An exotic atom with one τ⁻, two p̄, one K⁻ and one π⁻ around a charge 6

One τ⁻, two p̄, one K⁻ and one π⁻, with masses rounded to 13, 6.7, 7/2 and 1, move in the continuum around a fixed point charge, with Coulomb forces alone: H = Σ (pᵢ²/(2mᵢ) − 6/rᵢ) + Σ 1/rᵢⱼ. The p̄ are spin-½ fermions. Bound the lowest energy E.

Final and intermediate bounds are rounded outwards (lower ones down, upper ones up). Gaps come from the printed bounds.

1. No repulsion. The 1s orbitals have exponents 78, 40.2, 21 and 6 and energies −234, −120.6, −63 and −18, so E ≥ −234 − 2·120.6 − 63 − 18 = −556.2.

2. Pair projections. By Cauchy–Schwarz, 1/rᵢⱼ is at least 1/⟨rᵢⱼ⟩ times the projector on both being in 1s. For 1s exponents a and b, ⟨r⟩ = 3/(2a) + 3/(2b) − (3a² + 7ab + 3b²)/(2(a + b)³). With lengths in units of 1/6:
τ⁻p̄: ⟨r⟩ = 3/26 + 3/13.4 − (3·13² + 7·13·6.7 + 3·6.7²)/(2·19.7³) ≤ 0.2575, and 6/0.2575 ≥ 23.30
τ⁻K⁻: ⟨r⟩ = 3/26 + 3/7 − (3·13² + 7·13·(7/2) + 3·(7/2)²)/(2·(33/2)³) ≤ 0.4480, and 6/0.4480 ≥ 13.39
τ⁻π⁻: ⟨r⟩ = 3/26 + 3/2 − (3·13² + 7·13 + 3·1²)/(2·14³) ≤ 1.506, and 6/1.506 ≥ 3.98
p̄p̄: ⟨r⟩ = 35/(16·6.7) ≤ 0.3265, and 6/0.3265 ≥ 18.37
p̄K⁻: ⟨r⟩ = 3/13.4 + 3/7 − (3·6.7² + 7·6.7·(7/2) + 3·(7/2)²)/(2·10.2³) ≤ 0.4944, and 6/0.4944 ≥ 12.13
p̄π⁻: ⟨r⟩ = 3/13.4 + 3/2 − (3·6.7² + 7·6.7 + 3·1²)/(2·7.7³) ≤ 1.522, and 6/1.522 ≥ 3.94
K⁻π⁻: ⟨r⟩ = 3/7 + 3/2 − (3·(7/2)² + 7·(7/2) + 3·1²)/(2·(9/2)³) ≤ 1.577, and 6/1.577 ≥ 3.80
Leaving 1s costs at least 175.5 for τ⁻, 90.4 for p̄, 47.2 for K⁻ and 13.5 for π⁻. The projectors commute, so it's enough to list the extra energy by how many of each species stay in 1s:
(1, 2, 1, 1): 2·23.30 + 13.39 + 3.98 + 18.37 + 2·12.13 + 2·3.94 + 3.80 = 118.28
(1, 2, 1, 0): 13.5 + 2·23.30 + 13.39 + 18.37 + 2·12.13 = 116.12
(1, 2, 0, 1): 47.2 + 2·23.30 + 3.98 + 18.37 + 2·3.94 = 124.03
(1, 2, 0, 0): 47.2 + 13.5 + 2·23.30 + 18.37 = 125.67
(1, 1, 1, 1): 90.4 + 23.30 + 13.39 + 3.98 + 12.13 + 3.94 + 3.80 = 150.94
(1, 1, 1, 0): 90.4 + 13.5 + 23.30 + 13.39 + 12.13 = 152.72
(0, 2, 1, 1): 175.5 + 18.37 + 2·12.13 + 2·3.94 + 3.80 = 229.81
In all other cases the excitations alone cost more than the first row. The least is at (1, 2, 1, 0), so E ≥ −556.2 + 116.12 ≥ −440.1.

3. A trial state. The orbital e^(−ar) has ⟨p²⟩ = a² and ⟨1/r⟩ = a, and repels e^(−br) by ab(a² + 3ab + b²)/(a + b)³. Use e^(−76r) for τ⁻, e^(−33r) for p̄, e^(−13r) for K⁻ and e^(−2r) for π⁻, with opposite spins for the two p̄.
τ⁻: 76²/26 − 6·76 ≤ −233.8
p̄: 33²/13.4 − 6·33 ≤ −116.7
K⁻: 13²/7 − 6·13 ≤ −53.8
π⁻: 2²/2 − 6·2 = −10
τ⁻p̄: ⟨1/r⟩ = 76·33·(76² + 3·76·33 + 33²)/109³ ≤ 27.87
τ⁻K⁻: ⟨1/r⟩ = 76·13·(76² + 3·76·13 + 13²)/89³ ≤ 12.49
τ⁻π⁻: ⟨1/r⟩ = 76·2·(76² + 3·76·2 + 2²)/78³ ≤ 2.00
p̄p̄: ⟨1/r⟩ = 5·33/8 ≤ 20.63
p̄K⁻: ⟨1/r⟩ = 33·13·(33² + 3·33·13 + 13²)/46³ ≤ 11.22
p̄π⁻: ⟨1/r⟩ = 33·2·(33² + 3·33·2 + 2²)/35³ ≤ 1.99
K⁻π⁻: ⟨1/r⟩ = 13·2·(13² + 3·13·2 + 2²)/15³ ≤ 1.94
E ≤ −233.8 − 2·116.7 − 53.8 − 10 + 2·27.87 + 12.49 + 2.00 + 20.63 + 2·11.22 + 2·1.99 + 1.94 ≤ −411.7.

Result: −440.1 ≤ E ≤ −411.7. The gap is 19.7% of the trial energy's rise above step 1, 144.5. The trial orbitals correspond to charges of about 5.85 for τ⁻, 4.93 for p̄, 3.71 for K⁻ and 2.00 for π⁻. Step 2 is limited by the escape of one π⁻ from 1s, which saves 2.16 against (1, 2, 1, 1).

Second case. One τ⁻, two p̄, one K⁻ and one π⁻, with masses rounded to 13, 6.7, 7/2 and 1, move in the continuum around a fixed point charge, with Coulomb forces alone: H = Σ (pᵢ²/(2mᵢ) − 8/rᵢ) + Σ 1/rᵢⱼ.

1. No repulsion. The 1s orbitals have exponents 104, 53.6, 28 and 8 and energies −416, −214.4, −112 and −32, so E ≥ −416 − 2·214.4 − 112 − 32 = −988.8.

2. Pair projections. With lengths in units of 1/8:
τ⁻p̄: ⟨r⟩ = 3/26 + 3/13.4 − (3·13² + 7·13·6.7 + 3·6.7²)/(2·19.7³) ≤ 0.2575, and 8/0.2575 ≥ 31.06
τ⁻K⁻: ⟨r⟩ = 3/26 + 3/7 − (3·13² + 7·13·(7/2) + 3·(7/2)²)/(2·(33/2)³) ≤ 0.4480, and 8/0.4480 ≥ 17.85
τ⁻π⁻: ⟨r⟩ = 3/26 + 3/2 − (3·13² + 7·13 + 3·1²)/(2·14³) ≤ 1.506, and 8/1.506 ≥ 5.31
p̄p̄: ⟨r⟩ = 35/(16·6.7) ≤ 0.3265, and 8/0.3265 ≥ 24.50
p̄K⁻: ⟨r⟩ = 3/13.4 + 3/7 − (3·6.7² + 7·6.7·(7/2) + 3·(7/2)²)/(2·10.2³) ≤ 0.4944, and 8/0.4944 ≥ 16.18
p̄π⁻: ⟨r⟩ = 3/13.4 + 3/2 − (3·6.7² + 7·6.7 + 3·1²)/(2·7.7³) ≤ 1.522, and 8/1.522 ≥ 5.25
K⁻π⁻: ⟨r⟩ = 3/7 + 3/2 − (3·(7/2)² + 7·(7/2) + 3·1²)/(2·(9/2)³) ≤ 1.577, and 8/1.577 ≥ 5.07
Leaving 1s costs at least 312 for τ⁻, 160.8 for p̄, 84 for K⁻ and 24 for π⁻.
(1, 2, 1, 1): 2·31.06 + 17.85 + 5.31 + 24.50 + 2·16.18 + 2·5.25 + 5.07 = 157.71
(1, 2, 1, 0): 24 + 2·31.06 + 17.85 + 24.50 + 2·16.18 = 160.83
(1, 2, 0, 1): 84 + 2·31.06 + 5.31 + 24.50 + 2·5.25 = 186.43
(1, 2, 0, 0): 84 + 24 + 2·31.06 + 24.50 = 194.62
(1, 1, 1, 1): 160.8 + 31.06 + 17.85 + 5.31 + 16.18 + 5.25 + 5.07 = 241.52
(0, 2, 1, 1): 312 + 24.50 + 2·16.18 + 2·5.25 + 5.07 = 384.43
In all other cases the excitations alone cost more than the first row. The least is at (1, 2, 1, 1), so E ≥ −988.8 + 157.71 ≥ −831.1.

3. A trial state. Use e^(−100r) for τ⁻, e^(−47r) for p̄, e^(−20r) for K⁻ and e^(−4r) for π⁻, with opposite spins for the two p̄.
τ⁻: 100²/26 − 8·100 ≤ −415.3
p̄: 47²/13.4 − 8·47 ≤ −211.1
K⁻: 20²/7 − 8·20 ≤ −102.8
π⁻: 4²/2 − 8·4 = −24
τ⁻p̄: ⟨1/r⟩ = 100·47·(100² + 3·100·47 + 47²)/147³ ≤ 38.93
τ⁻K⁻: ⟨1/r⟩ = 100·20·(100² + 3·100·20 + 20²)/120³ ≤ 18.99
τ⁻π⁻: ⟨1/r⟩ = 100·4·(100² + 3·100·4 + 4²)/104³ ≤ 3.99
p̄p̄: ⟨1/r⟩ = 5·47/8 ≤ 29.38
p̄K⁻: ⟨1/r⟩ = 47·20·(47² + 3·47·20 + 20²)/67³ ≤ 16.97
p̄π⁻: ⟨1/r⟩ = 47·4·(47² + 3·47·4 + 4²)/51³ ≤ 3.96
K⁻π⁻: ⟨1/r⟩ = 20·4·(20² + 3·20·4 + 4²)/24³ ≤ 3.80
E ≤ −415.3 − 2·211.1 − 102.8 − 24 + 2·38.93 + 18.99 + 3.99 + 29.38 + 2·16.97 + 2·3.96 + 3.80 ≤ −788.4.

Result: −831.1 ≤ E ≤ −788.4. The gap is 21.3% of the trial energy's rise above step 1, 200.4. The trial orbitals correspond to charges of about 7.69 for τ⁻, 7.01 for p̄, 5.71 for K⁻ and 4.00 for π⁻.

Third case. One τ⁻, two p̄, one K⁻ and one π⁻, with masses rounded to 13, 6.7, 7/2 and 1, move in the continuum around a fixed point charge, with Coulomb forces alone: H = Σ (pᵢ²/(2mᵢ) − 10/rᵢ) + Σ 1/rᵢⱼ.

1. No repulsion. The 1s orbitals have exponents 130, 67, 35 and 10 and energies −650, −335, −175 and −50, so E ≥ −650 − 2·335 − 175 − 50 = −1545.

2. Pair projections. With lengths in units of 1/10:
τ⁻p̄: ⟨r⟩ = 3/26 + 3/13.4 − (3·13² + 7·13·6.7 + 3·6.7²)/(2·19.7³) ≤ 0.2575, and 10/0.2575 ≥ 38.83
τ⁻K⁻: ⟨r⟩ = 3/26 + 3/7 − (3·13² + 7·13·(7/2) + 3·(7/2)²)/(2·(33/2)³) ≤ 0.4480, and 10/0.4480 ≥ 22.32
τ⁻π⁻: ⟨r⟩ = 3/26 + 3/2 − (3·13² + 7·13 + 3·1²)/(2·14³) ≤ 1.506, and 10/1.506 ≥ 6.64
p̄p̄: ⟨r⟩ = 35/(16·6.7) ≤ 0.3265, and 10/0.3265 ≥ 30.62
p̄K⁻: ⟨r⟩ = 3/13.4 + 3/7 − (3·6.7² + 7·6.7·(7/2) + 3·(7/2)²)/(2·10.2³) ≤ 0.4944, and 10/0.4944 ≥ 20.22
p̄π⁻: ⟨r⟩ = 3/13.4 + 3/2 − (3·6.7² + 7·6.7 + 3·1²)/(2·7.7³) ≤ 1.522, and 10/1.522 ≥ 6.57
K⁻π⁻: ⟨r⟩ = 3/7 + 3/2 − (3·(7/2)² + 7·(7/2) + 3·1²)/(2·(9/2)³) ≤ 1.577, and 10/1.577 ≥ 6.34
Leaving 1s costs at least 487.5 for τ⁻, 251.2 for p̄, 131.2 for K⁻ and 37.5 for π⁻.
(1, 2, 1, 1): 2·38.83 + 22.32 + 6.64 + 30.62 + 2·20.22 + 2·6.57 + 6.34 = 197.16
(1, 2, 1, 0): 37.5 + 2·38.83 + 22.32 + 30.62 + 2·20.22 = 208.54
(1, 2, 0, 1): 131.2 + 2·38.83 + 6.64 + 30.62 + 2·6.57 = 259.26
(1, 2, 0, 0): 131.2 + 37.5 + 2·38.83 + 30.62 = 276.98
(1, 1, 1, 1): 251.2 + 38.83 + 22.32 + 6.64 + 20.22 + 6.57 + 6.34 = 352.12
(0, 2, 1, 1): 487.5 + 30.62 + 2·20.22 + 2·6.57 + 6.34 = 578.04
In all other cases the excitations alone cost more than the first row. The least is at (1, 2, 1, 1), so E ≥ −1545 + 197.16 ≥ −1347.9.

3. A trial state. Use e^(−127r) for τ⁻, e^(−60r) for p̄, e^(−28r) for K⁻ and e^(−6r) for π⁻, with opposite spins for the two p̄.
τ⁻: 127²/26 − 10·127 ≤ −649.6
p̄: 60²/13.4 − 10·60 ≤ −331.3
K⁻: 28²/7 − 10·28 = −168
π⁻: 6²/2 − 10·6 = −42
τ⁻p̄: ⟨1/r⟩ = 127·60·(127² + 3·127·60 + 60²)/187³ ≤ 49.63
τ⁻K⁻: ⟨1/r⟩ = 127·28·(127² + 3·127·28 + 28²)/155³ ≤ 26.34
τ⁻π⁻: ⟨1/r⟩ = 127·6·(127² + 3·127·6 + 6²)/133³ ≤ 5.98
p̄p̄: ⟨1/r⟩ = 5·60/8 = 37.5
p̄K⁻: ⟨1/r⟩ = 60·28·(60² + 3·60·28 + 28²)/88³ ≤ 23.24
p̄π⁻: ⟨1/r⟩ = 60·6·(60² + 3·60·6 + 6²)/66³ ≤ 5.91
K⁻π⁻: ⟨1/r⟩ = 28·6·(28² + 3·28·6 + 6²)/34³ ≤ 5.66
E ≤ −649.6 − 2·331.3 − 168 − 42 + 2·49.63 + 26.34 + 5.98 + 37.5 + 2·23.24 + 2·5.91 + 5.66 ≤ −1289.1.

Result: −1347.9 ≤ E ≤ −1289.1. The gap is 23.0% of the trial energy's rise above step 1, 255.9. The trial orbitals correspond to charges of about 9.77 for τ⁻, 8.96 for p̄, 8.00 for K⁻ and 6.00 for π⁻.